Quantum Max Cut on a graph with 9 vertices and 13 edges, with weights

On 9 qubits, hᵢⱼ = (1 − SWAPᵢⱼ)/2 projects on a singlet. Bound the top eigenvalue λ of Σ w hᵢⱼ over the 13 edges:
w = 3 on 1–2, 2–3, 5–6, 7–8, 7–9
w = 2 on 3–9
w = 1 on 1–3, 2–5, 3–4, 4–5, 4–6, 6–7, 8–9

Bounds are rounded outwards (lower ones down, upper ones up). Percentages come from the printed bounds, and the share of λ that the matching achieves is rounded down.

Any state's score bounds λ from below. A maximum cut, {1,3,5,7} | {2,4,6,8,9}, misses 1–3, 4–6, 8–9, and scores 21/2 as a product state. Singlets on the matching 1–2, 3–9, 5–6, 7–8 leave 1/4 on the other edges, and score 11 + 13/4 = 14.25.

From above, a star of d edges has Σh ≤ (d+1)/2, so the positive parts of 2⟨h⟩ − 1 form a fractional matching. Its dual, yᵢ + yⱼ ≥ w with y = 3 on {2}, 2 on {6,7} and 1 on {3,5,8,9} (0 elsewhere), gives λ ≤ (24 + 11)/2 = 17.5.

Squares of Hermitian operators are nonnegative, and expand by h² = h and {hᵢⱼ, hᵢₖ} = (hᵢⱼ + hᵢₖ − hⱼₖ)/2.
  (5 − 4h₁₂ − 2h₂₃ − h₂₅)² = 25 − 18h₁₂ − 11h₂₃ − 6h₂₅ − 4h₁₃ − 2h₁₅ − h₃₅, weight 42
  (10 − 4(h₂₃ + h₃₄) − 7h₃₉)² = 100 − 42(h₂₃ + h₃₄) − 63h₃₉ − 8h₂₄ − 14(h₂₉ + h₄₉), weight 7
  (5 − h₂₅ − 5h₅₆)² = 25 − 6.5h₂₅ − 22.5h₅₆ − 2.5h₂₆, weight 7
  (4 − 4h₅₆ − h₆₇)² = 16 − 14h₅₆ − 5h₆₇ − 2h₅₇, weight 18
  (7 − h₆₇ − 5h₇₈ − 4h₇₉)² = 49 − 8.5h₆₇ − 32.5h₇₈ − 28h₇₉ − 2.5h₆₈ − 2h₆₉ − 10h₈₉, weight 24
  (4 − 3h₃₉ − 2h₇₉)² = 16 − 12h₃₉ − 9h₇₉ − 3h₃₇, weight 12
  (3 − 2(h₁₂ + h₁₃ + h₂₃))² = 9 − 6(h₁₂ + h₁₃ + h₂₃), weight 21
  (3 − 2(h₄₅ + h₄₆ + h₅₆))² = 9 − 6(h₄₅ + h₄₆ + h₅₆), weight 49
  (3 − 2(h₇₈ + h₇₉ + h₈₉))² = 9 − 6(h₇₈ + h₇₉ + h₈₉), weight 17
The weighted sum is ≥ 0, with constant 42×25 + 7×100 + 7×25 + 18×16 + 24×49 + 12×16 + 21×9 + 49×9 + 17×9 = 4364. Dropping non-edges, each coefficient of −h should reach 294w:
  1–2: 42×18 + 21×6 = 882
  1–3: 42×4 + 21×6 = 294
  2–3: 42×11 + 7×42 + 21×6 = 882
  2–5: 42×6 + 7×6.5 = 297.5
  3–4: 7×42 = 294
  3–9: 7×63 + 12×12 = 585, short by 3
  4–5: 49×6 = 294
  4–6: 49×6 = 294
  5–6: 7×22.5 + 18×14 + 49×6 = 703.5, short by 178.5
  6–7: 18×5 + 24×8.5 = 294
  7–8: 24×32.5 + 17×6 = 882
  7–9: 24×28 + 12×9 + 17×6 = 882
  8–9: 24×10 + 17×6 = 342
Since h ≤ 1, λ ≤ (4364 + 181.5)/294 < 15.4609.

Diagonalization certifies 14.95407 ≤ λ ≤ 14.95408. Measured from the lower end, the stars are 17% off and these squares 3.4%. At level k of a hierarchy, a semidefinite program finds the best sum of squares of degree-k polynomials in Paulis or swaps:
  Pauli level 1 (36 moments): λ ≤ 19.5001, 30% off
  swap level 1 (414 moments): λ ≤ 15.0243, 0.47% off
  Pauli level 2 (414 moments, 0.2 s): λ ≤ 14.9664, 0.082% off
  swap level 1 plus products of two edges (1157 moments, 2 s): λ ≤ 14.95408, <0.001% off

Uncertified ⟨h⟩ at swap level 1 (in brackets, the top eigenstate): 0.90 (0.92) on 1–2, 0.06 (0.06) on 1–3, 0.53 (0.52) on 2–3, 0.35 (0.33) on 2–5, 0.56 (0.55) on 3–4, 0.78 (0.78) on 3–9, 0.32 (0.30) on 4–5, 0.20 (0.20) on 4–6, 0.97 (0.98) on 5–6, 0.37 (0.33) on 6–7, 0.86 (0.88) on 7–8, 0.59 (0.56) on 7–9, 0.05 (0.05) on 8–9. The relaxation puts 12.014 on the 36 pairs within {1…9}, where a total spin ≥ 1/2 allows (9 − 1)(9 + 3)/8 = 12. That constraint alone gives 15.0234, closing 1% of the gap.

Total spin 9/2 scores 0. For each lower total spin S, the top eigenvalue, and its bound from swap level 1 with ⟨hS²⟩ = S(S+1)⟨h⟩ imposed:
  S = 7/2, irrep [8,1], dimension 9 − 1 = 8: 5.626; bound 5.634
  S = 5/2, irrep [7,2], dimension 36 − 9 = 27: 10.439; bound 10.638
  S = 3/2, irrep [6,3], dimension 84 − 36 = 48: 13.708; bound 13.873
  S = 1/2, irrep [5,4], dimension 126 − 84 = 42: 14.954; bound 15.021
Only S = 1/2 has a bound reaching λ.

By the printed squares alone, the matching achieves 14.25/15.4609 ≥ 92.1% of λ.